Is SrF₂ linear or bent?

Let ρ be the departure of the F–Sr–F angle of SrF₂ from 180°, in radians, and model the bend as motion in a whole plane with radius ρ. In cm⁻¹,

H = −0.532∇² + V, V = −2228.7ρ² + 1851.5ρ⁴.

V was fitted to MP2/def2-TZVPP energies along a relaxed scan, cut at ρ = 0.9 to suit the fit (rms error 20 cm⁻¹), and K = 0.532 comes from the mass-weighted length of that path's inner part; the rounded numbers define H. Its levels E(n, ℓ) have n radial nodes and angular momentum ℓ. Bound γ = 1 − 4[E(0,1) − E(0,0)]/[E(1,0) − E(0,0)], which is −1 for a harmonic linear molecule and +1 for a rigidly bent one. All claims are about this model, not about experiment.

Bounds, including derived ones, are rounded outwards (lower ones down, upper ones up). Slacks come from the printed numbers.

V is lowest, −670.69, at an angle of 135.6°. Put t = ρ². The uncertainty relation in sector ℓ is ⟨−∇²⟩⟨t⟩ ≥ (ℓ + 1)², so a line under V(t) gives a bound. V exceeds its tangent at t = b by 1851.5(t − b)². For ℓ = 0, b = 0.60226 gives −671.57 + 2√(0.532·1.46878), so E(0,0) ≥ −670. For ℓ = 1, b = 0.6034 gives −674.12 + 4√(0.532·5.6902), so E(0,1) ≥ −668. For ℓ = 2, b = 0.6054 gives −678.59 + 6√(0.532·13.0962), so E(0,2) ≥ −663.

From above, the radial function ρ^p exp(−kt) has ⟨tʲ⟩ = (p + 1)…(p + j)/(2k)ʲ and kinetic energy 2Kk(1 + ℓ²/p), or 2Kk at ℓ = 0. For ℓ = 0, p = 26 and k = 22.8 give kinetic energy 24.259 and ⟨V⟩ = −1319.625 + 673.156, so E(0,0) ≤ −622.20. For ℓ = 1, p = 26 and k = 22.8 give kinetic energy 25.192 and ⟨V⟩ = −1319.625 + 673.156, so E(0,1) ≤ −621.27. For ℓ = 2, p = 26 and k = 22.8 give kinetic energy 27.991 and ⟨V⟩ = −1319.625 + 673.156, so E(0,2) ≤ −618.47.

Barta's bound, the least local energy Hψ/ψ of a nodeless radial function, can follow the shape of V. The function exp(−45.52t)(1 + 1.59t)^55 has local energy

(−89.227 − 5661.95t + 7925.06t² − 10893.9t³ + 4680.78t⁴)/(1 + 1.59t)²,

which dips to −623.302 at t = 0.55 and −623.302 at t = 0.61. The table gives its minimum, checked by Sturm's theorem, and each bound's slack, which is its distance to the opposite bound in the last row of the final table, relative to the zero-point energy 48.01.

ℓ | Barta's function | bound | slack | slack of the tangent | slack from above
0 | exp(−45.52t)(1 + 1.59t)^55 | −623.31 | 1.3% | 99% | 0.99%
1 | ρ exp(−46.893t)(1 + 1.47t)^58 | −622.15 | 0.86% | 96% | 0.98%
2 | ρ² exp(−47.668t)(1 + 1.38t)^60 | −619.31 | 0.78% | 92% | 0.97%

E(1,0) has a node, so Barta's bound does not reach it. Write V = −1369.3694 + 955.88ρ² + 1851.5(ρ² − 0.86)², and replace the square of R = ρ² − 0.86 by RPR ≤ R², where P projects on N states of the oscillator in front, as Bazley and Fox do. That lowers every level and leaves a finite matrix. With Ritz values from above, in N + 1 states:

N | E(0,0) | E(0,1) | E(0,2) | E(1,0) | γ | time
3 | [−1055, −344] | [−1010, −388] | [−966, −424] | [−964, −132] | no bound | 10 ms
6 | [−790, −564] | [−748, −583] | [−706, −594] | [−693, −386] | no bound | 20 ms
9 | [−624.5, −622.3] | [−623.8, −621.6] | [−620.6, −618.7] | [−544, −520] | [0.85, 1.00] | 20 ms
12 | [−622.700, −622.672] | [−621.766, −621.734] | [−618.951, −618.930] | [−528.42, −527.99] | [0.9590, 0.9618] | 20 ms
15 | [−622.67648, −622.67561] | [−621.73923, −621.73887] | [−618.93336, −618.93328] | [−528.1049, −528.0974] | [0.960342, 0.960399] | 30 ms
18 | [−622.67576, −622.67575] | [−621.73894, −621.73893] | [−618.93331, −618.93330] | [−528.09879, −528.09858] | [0.960378, 0.960380] | 30 ms

So in this model SrF₂ is close to the bent limit. Its ground level lies below the barrier to linearity, by about 623 cm⁻¹. E(1,0) − E(0,2), which is zero for an oscillator, lies in [90.834, 90.835].

Gaps and ratios use the printed bounds unless stated. Intermediate decimals and uncertified values are each rounded from full precision. The verdict uses the row N = 18.